A lower bound worked in full for HNBNH, (3e, 3o)

The model geometry is planar C2v, with these bond lengths in Å: each B–N 1.32; N1–H1, N2–H2 1.01. Angles: N2–B–N1 167°, H1–N1–B 130°. Dihedral: N2–B–N1–H1 180°. H is the Coulomb Hamiltonian of 3 electrons in the 3 natural orbitals of a ²A₂ CASSCF/cc-pVDZ solution, with 9 inner orbitals (5 a₁, 4 b₂) kept full.

Orbitals (C2v labels; main atomic weights):
1 (b₁): π(B–N); N 2p 59%, B 2p 41%
2 (a₂): nonbonding π; N 2p 99%
3 (b₁): π*(B–N); B 2p 59%, N 2p 40%

With E_pq = Σ_σ a†_pσ a_qσ, and leaving out the constant energy of the nuclei and inner orbitals, H = Σ h_pq E_pq + ½ Σ (pq|rs)(E_pq E_rs − δ_qr E_ps). The integrals below, rounded to whole millihartrees (mEh), define this finite model, whose lower bounds say nothing about the continuum. Those not related to them by permutation symmetry are zero.
h₁₁ = −1137, h₂₂ = −1044, h₃₃ = −703, h₁₃ = 25
(11|11) = 391, (22|22) = 438, (33|33) = 416, (11|22) = 393, (11|33) = 397, (22|33) = 394
(12|12) = 160, (13|13) = 79, (23|23) = 112
(11|13) = −11, (12|23) = −126, (13|22) = −68, (13|33) = −3

Enclose its lowest doublet energy E by a trial state and a certificate short enough to check.

Energy bounds are rounded outwards (lower ones down, upper ones up), and floors on eigenvalues and the certificate's constant are rounded down. Gaps come from the printed energies.

The determinant Φ with occupations |210⟩ has E₀ = 2h₁₁ + h₂₂ + (11|11) + 2(11|22) − (12|12) = −2301. These orthogonal functions have its spin:
E₂₁E₃₂Φ, with squared norm 2 and coupling to Φ −h₁₃ − (11|13) + 2(12|23) − (13|22) = −198
E₃₁²Φ/2, with coupling to Φ (13|13) = 79, lies −2h₁₁ + 2h₃₃ − (11|11) + (33|33) − 2(11|22) + 2(22|33) + (12|12) − (23|23) = 943 above it
On Φ and these, H − E₀ has the lower triangle [0; −198, 1331; 79, 172, 943]. The coefficients 1, 0.15, −0.11 give E ≤ −2301 − 41.0982/1.0571 ≤ −2339.87. Full CI, which is numerically exact, gives E ≤ −2348.074, so the correlation energy E₀ − E is 47.074 mEh.

On 3 electrons, H is a sum over pairs of K = (h + h′)/2 + v, where h and h′ act on the pair's two electrons and v is their repulsion. A doublet has on average 1.5 singlet and 1.5 triplet pairs. Each costs at least K's lowest eigenvalue for its spin (the D condition). The normalized pair 11 has 2×(−1137)/2 + 391 = −746.0, and 12 has (−1137 − 1044)/2 + 393 ± 160. Here are K's blocks, as rounded lower triangles, each with a floor on its eigenvalues that was proved by exact elimination.
Singlet 11, 13, 22, 33: [−746.0; 2.1, −444.0; 160.0, −178.2, −606.0; 79.0, 13.4, 112.0, −287.0] ≥ −877.3
Singlet 12, 23: [−537.5; −181.5, −367.5] ≥ −653.0
Triplet 12, 23: [−857.5; −70.5, −591.5] ≥ −875.1
Triplet 13: −602.0
So E ≥ −1.5×877.3 − 1.5×875.1 = −2628.6, a gap of 596% of the correlation energy.

Holes give the Q condition. The full shell has the Fock elements F₁₁ = −1137 + 391 + 2×393 − 160 + 2×397 − 79 = 595, F₂₂ = −1044 + 438 + 2×393 − 160 + 2×394 − 112 = 696, F₃₃ = −703 + 416 + 2×397 − 79 + 2×394 − 112 = 1104 and F₁₃ = 1, and the energy tr(h + F) = −489. Its 3 holes have −F for h and the same repulsion, and form 1.5 singlet and 1.5 triplet pairs.
Singlet 11, 13, 22, 33: [−204.0; −16.3, −373.5; 160.0, −178.2, −258.0; 79.0, −4.9, 112.0, −688.0] ≥ −722.8
Singlet 12, 23: [−92.5; −194.5, −394.0] ≥ −489.4
Triplet 12, 23: [−412.5; −57.5, −618.0] ≥ −633.0
Triplet 13: −531.5
So E ≥ −489 − 1.5×722.8 − 1.5×633.0 = −2522.7, a gap of 371%.

Subtracting squares first does better. Let γ_pq = ⟨E_pq⟩ and Γ_pq,rs = Σ_στ ⟨a†_pσ a†_qτ a_sτ a_rσ⟩ = Γ_qp,sr = Γ_rs,pq in a real state, so that ⟨H⟩ = Σ h_pq γ_pq + ½ Σ (pr|qs) Γ_pq,rs. ‖B‖² is ⟨B†B⟩ summed over any spin components, and P†_pq = a†_p↑a†_q↓ + a†_q↑a†_p↓ (one term if p = q).
s₁ = ‖E₂₃ − 0.82E₁₂ − 0.29E₂₁ + 0.24E₃₂‖² = 0.0841γ₁₁ + 0.73γ₂₂ + γ₃₃ − 0.58γ₁₃ + 0.7565Γ₁₂,₂₁ + 1.0576Γ₂₃,₃₂ + 0.4756Γ₁₁,₂₂ − 0.9736Γ₁₂,₂₃ − 1.7792Γ₁₃,₂₂ + 0.48Γ₂₂,₃₃
s₂ = ‖P†₁₁ + 0.39P†₂₂ + 0.14P†₃₃‖² = 1.1717 − γ₁₁ − 0.1521γ₂₂ − 0.0196γ₃₃ + 0.5Γ₁₁,₁₁ + 0.07605Γ₂₂,₂₂ + 0.0098Γ₃₃,₃₃ + 0.39Γ₁₁,₂₂ + 0.14Γ₁₁,₃₃ + 0.0546Γ₂₂,₃₃
s₃ = ‖P†₁₂ − 0.29P†₂₃‖² = 2.1682 − γ₁₁ − 1.0841γ₂₂ − 0.0841γ₃₃ + 0.58γ₁₃ + Γ₁₂,₁₂ + Γ₁₂,₂₁ + 0.0841Γ₂₃,₂₃ + 0.0841Γ₂₃,₃₂ − 0.58Γ₁₂,₂₃ − 0.58Γ₁₂,₃₂
s₄ = ‖P†₂₂ − 0.38P†₁₁ − 0.05P†₃₃‖² = 1.1469 − 0.1444γ₁₁ − γ₂₂ − 0.0025γ₃₃ + 0.0722Γ₁₁,₁₁ + 0.5Γ₂₂,₂₂ + 0.00125Γ₃₃,₃₃ − 0.38Γ₁₁,₂₂ + 0.019Γ₁₁,₃₃ − 0.05Γ₂₂,₃₃
s₅ = ‖E₁₂ + 0.82E₂₃ − 0.29E₃₂ − 0.24E₂₁‖² = 0.0576γ₁₁ + 1.0841γ₂₂ + 0.6724γ₃₃ − 0.3936γ₁₃ + 1.0576Γ₁₂,₂₁ + 0.7565Γ₂₃,₃₂ − 0.48Γ₁₁,₂₂ − 0.9736Γ₁₂,₂₃ + 1.7792Γ₁₃,₂₂ − 0.4756Γ₂₂,₃₃

In ⟨H⟩ − 123.3s₁ − 336.6s₂ − 139.3s₃ − 71.4s₄ − 21s₅, these coefficients change:
constant: −1.1717×336.6 − 2.1682×139.3 − 1.1469×71.4 ≥ −778.32
γ₁₁: −1137 − 0.0841×123.3 + 336.6 + 139.3 + 0.1444×71.4 − 0.0576×21 ≈ −662.37
γ₂₂: −1044 − 0.73×123.3 + 0.1521×336.6 + 1.0841×139.3 + 71.4 − 1.0841×21 ≈ −883.16
γ₃₃: −703 − 123.3 + 0.0196×336.6 + 0.0841×139.3 + 0.0025×71.4 − 0.6724×21 ≈ −821.93
γ₁₃: 50 + 0.58×123.3 − 0.58×139.3 + 0.3936×21 ≈ 48.99
Γ₁₁,₁₁: 195.5 − 0.5×336.6 − 0.0722×71.4 ≈ 22.04
Γ₁₂,₁₂: 393 − 139.3 = 253.7
Γ₁₂,₂₁: 160 − 0.7565×123.3 − 139.3 − 1.0576×21 ≈ −94.79
Γ₂₂,₂₂: 219 − 0.07605×336.6 − 0.5×71.4 ≈ 157.7
Γ₂₃,₂₃: 394 − 0.0841×139.3 ≈ 382.28
Γ₂₃,₃₂: 112 − 1.0576×123.3 − 0.0841×139.3 − 0.7565×21 ≈ −46
Γ₃₃,₃₃: 208 − 0.0098×336.6 − 0.00125×71.4 ≈ 204.61
Γ₁₁,₂₂: 160 − 0.4756×123.3 − 0.39×336.6 + 0.38×71.4 + 0.48×21 ≈ 7.3
Γ₁₁,₃₃: 79 − 0.14×336.6 − 0.019×71.4 ≈ 30.52
Γ₁₂,₂₃: −252 + 0.9736×123.3 + 0.58×139.3 + 0.9736×21 ≈ −30.72
Γ₁₂,₃₂: −136 + 0.58×139.3 ≈ −55.21
Γ₁₃,₂₂: −252 + 1.7792×123.3 − 1.7792×21 ≈ −69.99
Γ₂₂,₃₃: 112 − 0.48×123.3 − 0.0546×336.6 + 0.05×71.4 + 0.4756×21 ≈ 48
Sharing each, unrounded, among its equal moments gives new integrals, and a new K.
Singlet 11, 13, 22, 33: [−618.28; 1.76, −266.15; 7.30, −49.49, −567.76; 30.52, 13.08, 48.00, −412.71] ≥ −622.72
Singlet 12, 23: [−613.85; −30.71, −516.27] ≥ −622.72
Triplet 12, 23: [−424.28; 0.00, −424.26] ≥ −424.29
Triplet 13: at least −424.15
So E ≥ −778.32 − 1.5×622.72 − 1.5×424.29 ≥ −2348.84, a gap of 1.6%, and with the short trial state −2348.84 ≤ E ≤ −2339.87.

What each square buys, with the weights optimized afresh each time:
square | E ≥ with those up to it | E ≥ with all but it
s₁ | −2426.4 | −2395.5
s₂ | −2390.7 | −2413.6
s₃ | −2357.5 | −2390.7
s₄ | −2349.5 | −2354.6
s₅ | −2348.8 | −2349.5

A semidefinite program over all squares of aa, a†a† and a†a (DQG) certifies −2348.794 (a gap of 1.5%, in 0.03 s). Adding T1 and T2′, the sums of two squares of cubic operators whose three-electron terms cancel, gives −2348.075 (exact but for rounding).